Grand potential of free fermions on the corner-sharing octahedral lattice at T = 1

The infinite corner-sharing octahedral lattice has sites A, B and C in each cell (r₁,r₂,r₃). The bonds are A–B, A–B(−1,0,0), A–B(0,0,−1), A–B(−1,0,−1), A–C, A–C(0,−1,0), A–C(0,0,−1), A–C(0,−1,−1), B–C, B–C(1,0,0), B–C(0,−1,0), B–C(1,−1,0) and their translates, where a bare letter means cell 0. Spinless fermions hop with the one-particle matrix h, whose elements are −1 on every bond, with site energies 1 measured from the chemical potential. With Boltzmann's constant 1, bound W = 1/2 − T ln 2 − Ω, where Ω is the grand potential per site.

Bounds are rounded outwards (lower ones down, upper ones up), and the gaps between them come from the printed numbers.

Over h's eigenvalues ε, Ω = ⟨ε⟩/2 − T⟨ln 2cosh(ε/2T)⟩. So W is the mean of g(x) = ln cosh((1/2)√x) over the spectrum of x = h². As a sum of T ln(1 + x/ν²) over Matsubara frequencies ν, g has derivatives of alternating sign. The largest absolute row sum of h is 9, so x ≤ 81.

Summing the squares in a row of hᵏ gives the diagonal of h²ᵏ.
h²: 9×1² = 9; h⁴: 9² + 2×4² + 4×2² + 24×1² = 153; h⁶: 8×18² + 9² + 16×5² + 6×4² + 16×3² + 12×2² + 48×1² = 3409; h⁸: 153² + 2×96² + 4×56² + 8×36² + 16×33² + 2×20² + 8×14² + 4×12² + 4×10² + 32×9² + 16×8² + 24×6² + 16×4² + 16×3² + 24×2² + 56×1² = 90553.

For k = 0, 1, …, the moments mₖ = ⟨xᵏ⟩ begin 1, 9, 153, 3409, 90553, 2756769, 93345537, 3420958809. The means of (81 − x)xᵏ begin 72, 576, 8984, 185576, 4578024, 129952752.

A Gauss, Radau or Lobatto rule replaces the spectrum by a few weighted nodes with the same moments up to order K, fixing none, one or both ends of x's range as nodes. The others are the roots of a polynomial that is orthogonal under the weight which vanishes at those ends. The rule integrates a Hermite interpolant of g, whose remainder has one sign, so rules with a node at 0 give lower bounds and the others upper bounds.
K = 1: Lobatto gives (8/9) g(0) + (1/9) g(81), so W ≥ 0.422.
   Gauss gives g(9), so W ≤ 0.856.
K = 2: Radau gives (8/17) g(0) + (9/17) g(17), so W ≥ 0.732.
   Radau gives (72/73) g(8) + (1/73) g(81) ≈ 0.768 + 0.052, so W ≤ 0.820.
K = 3: Lobatto gives 0.4330 g(0) + 0.5646 g(1123/72) + 0.002383 g(81) ≈ 0 + 0.734 + 0.009, so W ≥ 0.743.
   Gauss, from the roots of 9x² − 254x + 909, gives 0.7580 g(4.205) + 0.2420 g(24.02) ≈ 0.344 + 0.427, so W ≤ 0.771.
K = 4: Radau, from the roots of 909x² − 36675x + 279166, gives 0.3158 g(0) + 0.5824 g(10.18) + 0.1018 g(30.17) ≈ 0 + 0.5489 + 0.2094, so W ≥ 0.7583.
   Radau, from the roots of 4923x² − 127917x + 409055, gives 0.71717 g(3.7346) + 0.28234 g(22.249) + 0.0004932 g(81) ≈ 0.29284 + 0.47269 + 0.00188, so W ≤ 0.7675.
K = 5: Lobatto, from the roots of 81811x² − 3030397x + 20907862, gives 0.2922 g(0) + 0.5740 g(9.169) + 0.1337 g(27.87) + 0.0001350 g(81) ≈ 0 + 0.4983 + 0.2609 + 0.0005, so W ≥ 0.7597.
   Gauss, from the roots of 11021x³ − 613655x² + 8154134x − 17068580, gives 0.5878 g(2.566) + 0.3774 g(16.47) + 0.03480 g(36.64) ≈ 0.1713 + 0.5107 + 0.0813, so W ≤ 0.7633.

Gaps are relative to the last row's midpoint, W ≈ 0.762, and some odd K are skipped.
K | W ≥ | W ≤ | gap/W
6 | 0.7617 | 0.7630 | 0.17%
7 | 0.76192 | 0.76237 | 0.059%
8 | 0.76216 | 0.76232 | 0.021%
10 | 0.762220 | 0.762243 | 0.0030%
12 | 0.7622277 | 0.7622311 | 0.00045%
14 | 0.76222882 | 0.76222936 | 7.1×10⁻⁵%
These rules and 14 exact moments took 0.5 s. The high-temperature series begins 9/8 − 51/64 + 3409/2880 − 1539401/645120 ≈ −0.8744, with growing terms from the second on. Over a range of T, K = 8 gives:
T | W ≥ | W ≤
4 | 0.269828 | 0.269829
2 | 0.488082 | 0.488083
1 | 0.76216 | 0.76232
1/2 | 0.9956 | 1.0003
1/4 | 1.137 | 1.158

Now reverse the hopping's sign on the B–C(0,−1,0) and B–C(1,−1,0) bonds.
At A and B, h²: 9×1² = 9; h⁴: 9² + 4×4² + 8×2² + 24×1² = 201; h⁶: 2×26² + 25² + 4×24² + 2×14² + 2×12² + 4×7² + 4×6² + 12×5² + 16×3² + 48×1² = 5793.
At C, h²: 9×1² = 9; h⁴: 9² + 4×4² + 4×2² + 24×1² = 185; h⁶: 4×26² + 25² + 4×14² + 8×7² + 4×6² + 8×5² + 8×3² + 56×1² = 4977.
The moments become 1, 9, 587/3, 5521, 530987/3, 6127649, …, first differing at m₂. With the same K for both models, it takes K = 3 to prove that this raises Ω, by W ≤ 0.730 against the old bound, W ≥ 0.743.